Anticommuting sets for a compass model on an infinite decorated chain of three sites per cell

Each site has a spin ½ with Pauli matrices X, Y, Z, and a string is a product of these. H is the sum of h over all shifts of the site numbers by multiples of 3. Enclose the ground-state energy per cell, e₀, for
  (a) h = −Y₁Y₂ − X₁X₃ − 2Z₂Z₃ − 2X₂X₅ − 2X₃X₆
  (b) h = −X₁X₂ − Z₁Z₃ + 3Y₂Y₃ + Z₂Z₅ + X₃X₆
  (c) h = −Y₁Y₂ − Z₁Z₃ + X₂X₃ − Z₂Z₅ − Y₃Y₆

Bounds are rounded outwards (lower ones down, upper ones up). Percentages come from the rounded numbers as printed.

(a) Giving each term its own lowest eigenvalue, e₀ ≥ −8. After averaging the state over shifts, a string and its shifts have the same mean. These terms anticommute:
  Y₁Y₂ with X₁X₃, Z₂Z₃, X₂X₅
  X₁X₃ with Z₂Z₃
  Z₂Z₃ with X₂X₅, X₃X₆
  X₂X₅ with Y₄Y₅, Z₅Z₆
  X₃X₆ with Z₅Z₆
A sum Σ aP of mutually anticommuting strings squares to Σ a², so it is at least −√(Σ a²). Splitting the terms into such groups,
  −Y₁Y₂ − 2Z₂Z₃ − 2X₂X₅ ≥ −√(1 + 4 + 4) = −3
  −X₁X₃ − 2X₃X₆ ≥ −3 (term by term)
and e₀ ≥ −6.

Putting a = ⟨P⟩ gives Σ⟨P⟩² ≤ 1 on any such set. These inequalities can be added with weights, even where the sets overlap. The weighted sets
  1 × {Y₁Y₂, X₁X₃, Z₂Z₃}
  2 × {Y₁Y₂, Z₂Z₃, X₂X₅}
  2 × {Z₂Z₃, X₃X₆}
add up to 3⟨Y₁Y₂⟩² + ⟨X₁X₃⟩² + 5⟨Z₂Z₃⟩² + 2⟨X₂X₅⟩² + 2⟨X₃X₆⟩² ≤ 5. By Cauchy–Schwarz, with each squared coupling divided by its coefficient in that sum,
  ⟨h⟩² ≤ 5·(1/3 + 1 + 4/5 + 4/2 + 4/2) = 92/3,
so e₀ ≥ −2√69/3 ≥ −5.5378.

For an upper bound, take the state (unnormalized, with Z = 1 on ↑), repeated every three sites:
  6|↑↑↑⟩ − 5|↑↑↓⟩ + 4|↑↓↑⟩ − 5|↑↓↓⟩ − 5|↓↑↑⟩ + 4|↓↑↓⟩ − 5|↓↓↑⟩ + 6|↓↓↓⟩ on sites 1, 2 and 3, with ⟨X₂⟩ = ⟨X₁X₃⟩ = 49/51, ⟨X₃⟩ = −50/51, ⟨Y₁Y₂⟩ = ⟨Z₂Z₃⟩ = 10/51
A term's mean is the product of its parts' means in the blocks. This gives ⟨h⟩ = −10/51 − 49/51 − 2·(10/51) − 2·(49/51)·(49/51) − 2·(−50/51)·(−50/51) ≤ −5.3175.

Hence −5.5378 ≤ e₀ ≤ −5.3175, a gap of 4.1% of the trial energy's depth below the spectrum's mean (at 0). A ring of 12 sites gives −5.324 (uncertified).

(b) Term by term, e₀ ≥ −7. These terms anticommute:
  X₁X₂ with Z₁Z₃, Y₂Y₃, Z₂Z₅
  Z₁Z₃ with Y₂Y₃, X₃X₆
  Y₂Y₃ with Z₂Z₅, X₃X₆
  Z₂Z₅ with X₄X₅, Y₅Y₆
  X₃X₆ with Z₄Z₆, Y₅Y₆
Grouping the terms,
  −X₁X₂ + 3Y₂Y₃ + Z₂Z₅ ≥ −√(1 + 9 + 1) = −√11
  −Z₁Z₃ + X₃X₆ ≥ −√(1 + 1) = −√2
and e₀ ≥ −√2 − √11 ≥ −4.7309.

The weighted sets
  1 × {X₁X₂, Y₂Y₃, Z₂Z₅}
  1 × {Z₁Z₃, Y₂Y₃, X₃X₆}
add up to ⟨X₁X₂⟩² + ⟨Z₁Z₃⟩² + 2⟨Y₂Y₃⟩² + ⟨Z₂Z₅⟩² + ⟨X₃X₆⟩² ≤ 2. By Cauchy–Schwarz,
  ⟨h⟩² ≤ 2·(1 + 1 + 9/2 + 1 + 1) = 17,
so e₀ ≥ −√17 ≥ −4.1232.

For an upper bound, take these blocks side by side, repeated every six sites:
  7|↑↑↑⟩ − 3|↑↑↓⟩ + |↑↓↑⟩ + 3|↑↓↓⟩ − |↓↑↑⟩ + 2|↓↓↑⟩ − 2|↓↓↓⟩ on sites 1, 2 and 3, with ⟨Z₂⟩ = 41/77, ⟨X₃⟩ = −4/7, ⟨X₁X₂⟩ = 38/77, ⟨Z₁Z₃⟩ = 31/77, ⟨Y₂Y₃⟩ = −52/77
  3|↑↑↓⟩ − 5|↑↓↑⟩ − 2|↑↓↓⟩ − 2|↓↑↓⟩ + 2|↓↓↑⟩ + 2|↓↓↓⟩ on sites 4, 5 and 6, with ⟨Z₅⟩ = −12/25, ⟨X₆⟩ = 14/25, ⟨X₄X₅⟩ = 2/5, ⟨Z₄Z₆⟩ = 8/25, ⟨Y₅Y₆⟩ = −19/25
The terms of h and of its shift by 3 give e₀ ≤ [−38/77 − 31/77 + 3·(−52/77) + (41/77)·(−12/25) + (−4/7)·(14/25) − 2/5 − 8/25 + 3·(−19/25) + (−12/25)·(41/77) + (14/25)·(−4/7)]/2 = −6808/1925 ≤ −3.5366.

Hence −4.1232 ≤ e₀ ≤ −3.5366, a gap of 17% of the trial energy's depth below the spectrum's mean (at 0). A ring of 12 sites gives −3.740.

(c) Term by term, e₀ ≥ −5. These terms anticommute:
  Y₁Y₂ with Z₁Z₃, X₂X₃, Z₂Z₅
  Z₁Z₃ with X₂X₃, Y₃Y₆
  X₂X₃ with Z₂Z₅, Y₃Y₆
  Z₂Z₅ with Y₄Y₅, X₅X₆
  Y₃Y₆ with Z₄Z₆, X₅X₆
Grouping the terms,
  −Y₁Y₂ + X₂X₃ − Z₂Z₅ ≥ −√(1 + 1 + 1) = −√3
  −Z₁Z₃ − Y₃Y₆ ≥ −√(1 + 1) = −√2
and e₀ ≥ −√2 − √3 ≥ −3.1463.

The weighted sets
  1 × {Y₁Y₂, X₂X₃, Z₂Z₅}
  1 × {Z₁Z₃, X₂X₃, Y₃Y₆}
add up to ⟨Y₁Y₂⟩² + ⟨Z₁Z₃⟩² + 2⟨X₂X₃⟩² + ⟨Z₂Z₅⟩² + ⟨Y₃Y₆⟩² ≤ 2. By Cauchy–Schwarz,
  ⟨h⟩² ≤ 2·(1 + 1 + 1/2 + 1 + 1) = 9,
so e₀ ≥ −3.

For an upper bound, take the state, repeated every three sites:
  −i|↑↑↑⟩ − |↑↑↓⟩ + 7|↑↓↑⟩ + 4i|↑↓↓⟩ + 2|↓↑↑⟩ + i|↓↑↓⟩ + (−1 + i)|↓↓↑⟩ + (−2 − 2i)|↓↓↓⟩ on sites 1, 2 and 3, with ⟨Z₂⟩ = −34/41, ⟨Y₃⟩ = 33/41, ⟨Y₁Y₂⟩ = 17/41, ⟨Z₁Z₃⟩ = 18/41, ⟨X₂X₃⟩ = −14/41
This gives ⟨h⟩ = −17/41 − 18/41 − 14/41 − (−34/41)·(−34/41) − (33/41)·(33/41) = −4254/1681 ≤ −2.5306.

Hence −3 ≤ e₀ ≤ −2.5306, a gap of 19% of the trial energy's depth below the spectrum's mean (at 0). A ring of 12 sites gives −2.677.